The best order of 7 unequal ions in a linear harmonic trap

7 classical particles move on the x axis: 5 of kind A (charge q = 1, trap energy 0.5x²) and 2 of kind B (charge q = 3, trap energy 2x²). A pair at distance r adds qq′/r. Find the order in the ground state, and enclose its energy E₀.

Bounds, including the cost of other orders, are rounded outwards (lower ones down, upper ones up), and the closest rival's energy down and its slack up. Percentages come from the printed bounds.

Clusters first. Write each trap energy as kx²/2. The k total 13, so Lagrange's identity bounds the trap energy below by Σ_pairs kk′r²/26, and each pair can be minimized alone.
pair | number | energy | best r | minimum
AA | 10 | (1/26)r² + 1/r | 2.351 | 0.6379
AB | 10 | (2/13)r² + 3/r | 2.136 | 2.1064
BB | 1 | (8/13)r² + 9/r | 1.941 | 6.9552
So E₀ ≥ 34.39. The sum of a triple's three such pair energies has the minimum (certified as below) AAA 2.135 (×10), ABA 5.087 (×20), ABB 11.917 (×5). Each pair lies in 5 triples, and dividing the total by 5 gives E₀ ≥ 36.53. The 35 clusters of 4, divided by 10, give 38.81. The 21 clusters of 5, divided by 10, give 40.66.

In a fixed order each pair energy is convex in x′ − x, so it lies above its tangent at trial positions, a constant force qq′/r². The particles then decouple. With G the net force on one from the others, minimizing kx²/2 − Gx gives E ≥ E_trial − Σ (kx − G)²/(2k) for that whole order. Take AAABBAA at −2.86, −2.07, −1.39, −0.42, 0.84, 1.91, 2.74. For each later particle, a row gives the distance, the pair energy and the force on that particle.
A₁ | 0.79, 1.2658, 1.602 | 1.47, 0.6803, 0.463 | 2.44, 1.2295, 0.504 | 3.7, 0.8108, 0.219 | 4.77, 0.2096, 0.044 | 5.6, 0.1786, 0.032
A₂ | 0.68, 1.4706, 2.163 | 1.65, 1.8182, 1.102 | 2.91, 1.0309, 0.354 | 3.98, 0.2513, 0.063 | 4.81, 0.2079, 0.043
A₃ | 0.97, 3.0928, 3.188 | 2.23, 1.3453, 0.603 | 3.3, 0.303, 0.092 | 4.13, 0.2421, 0.059
B₄ | 1.26, 7.1429, 5.669 | 2.33, 1.2876, 0.553 | 3.16, 0.9494, 0.3
B₅ | 1.07, 2.8037, 2.62 | 1.9, 1.5789, 0.831
A₆ | 0.83, 1.2048, 1.452
particle | G | kx | slack
A₁ | −2.864 | −2.86 | 8.0×10⁻⁶
A₂ | −2.123 | −2.07 | 0.0014
A₃ | −1.316 | −1.39 | 0.0027
B₄ | −1.728 | −1.68 | 0.00029
B₅ | 3.394 | 3.36 | 0.00014
A₆ | 1.92 | 1.91 | 5.0×10⁻⁵
A₇ | 2.717 | 2.74 | 0.00026
The rows' pair energies sum to 4.3746 + 4.7789 + 4.9832 + 9.3799 + 4.3826 + 1.2048, and the trap adds 14.5402. The minimum for AAABBAA is therefore in [43.6393, 43.6442].

trial for AAABBAA | lower | upper | gap/E₀
equal spacing 0.9 from −2.9, matched to the equilibrium | 31 | 46 | 34%
equilibrium rounded to 0.1 | 43.38 | 43.68 | 0.69%
equilibrium rounded to 0.01 | 43.6393 | 43.6442 | 0.011%
equilibrium rounded to 0.001 | 43.643830 | 43.643858 | 6.4×10⁻⁵%
Measured from the final upper bound, the cluster bounds leave 21%, 16%, 11% and 6.8%.

The closest rival, AABABAA, taken at −2.77, −1.95, −0.9, 0, 0.9, 1.95, 2.77, has the unbalanced forces −0.006, −0.027, 0.105, 0, −0.105, 0.027, 0.006, so it can't go below its energy less its slack, 44.092 − 0.004 = 44.088. Certifying all 12 orders (up to reflection) at their equilibria, in interval arithmetic, took 0.02 s.
rank | order | spacings | E, at least
1 | AAABBAA | 0.79, 0.69, 0.97, 1.26, 1.07, 0.83 | 43.643855
2 | AABABAA | 0.82, 1.06, 0.90, 0.90, 1.06, 0.82 | 44.091
3 | AAAABBA | 0.77, 0.66, 0.62, 0.90, 1.28, 1.27 | 44.432
4 | AAABABA | 0.78, 0.68, 0.95, 0.90, 0.91, 1.25 | 44.518
5 | AABAABA | 0.82, 1.05, 0.86, 0.58, 0.87, 1.24 | 45.08
6 | AAAABAB | 0.77, 0.65, 0.61, 0.89, 0.91, 0.93 | 45.86
7 | AAABAAB | 0.78, 0.68, 0.95, 0.86, 0.59, 0.90 | 46.07
8 | AAAAABB | 0.76, 0.64, 0.59, 0.58, 0.87, 1.31 | 46.10
9 | ABAAABA | 1.23, 0.86, 0.56, 0.56, 0.86, 1.23 | 46.14
10 | AABAAAB | 0.81, 1.04, 0.85, 0.56, 0.57, 0.88 | 46.70
11 | ABAAAAB | 1.23, 0.85, 0.55, 0.54, 0.56, 0.87 | 47.79
12 | BAAAAAB | 0.86, 0.55, 0.53, 0.53, 0.55, 0.86 | 49.47
The first equilibrium's energy is at most 43.643856. So 43.643855 ≤ E₀ ≤ 43.643856, and the ground state is AAABBAA. Any inequivalent order costs at least 0.44 more, about 1.0% of E₀.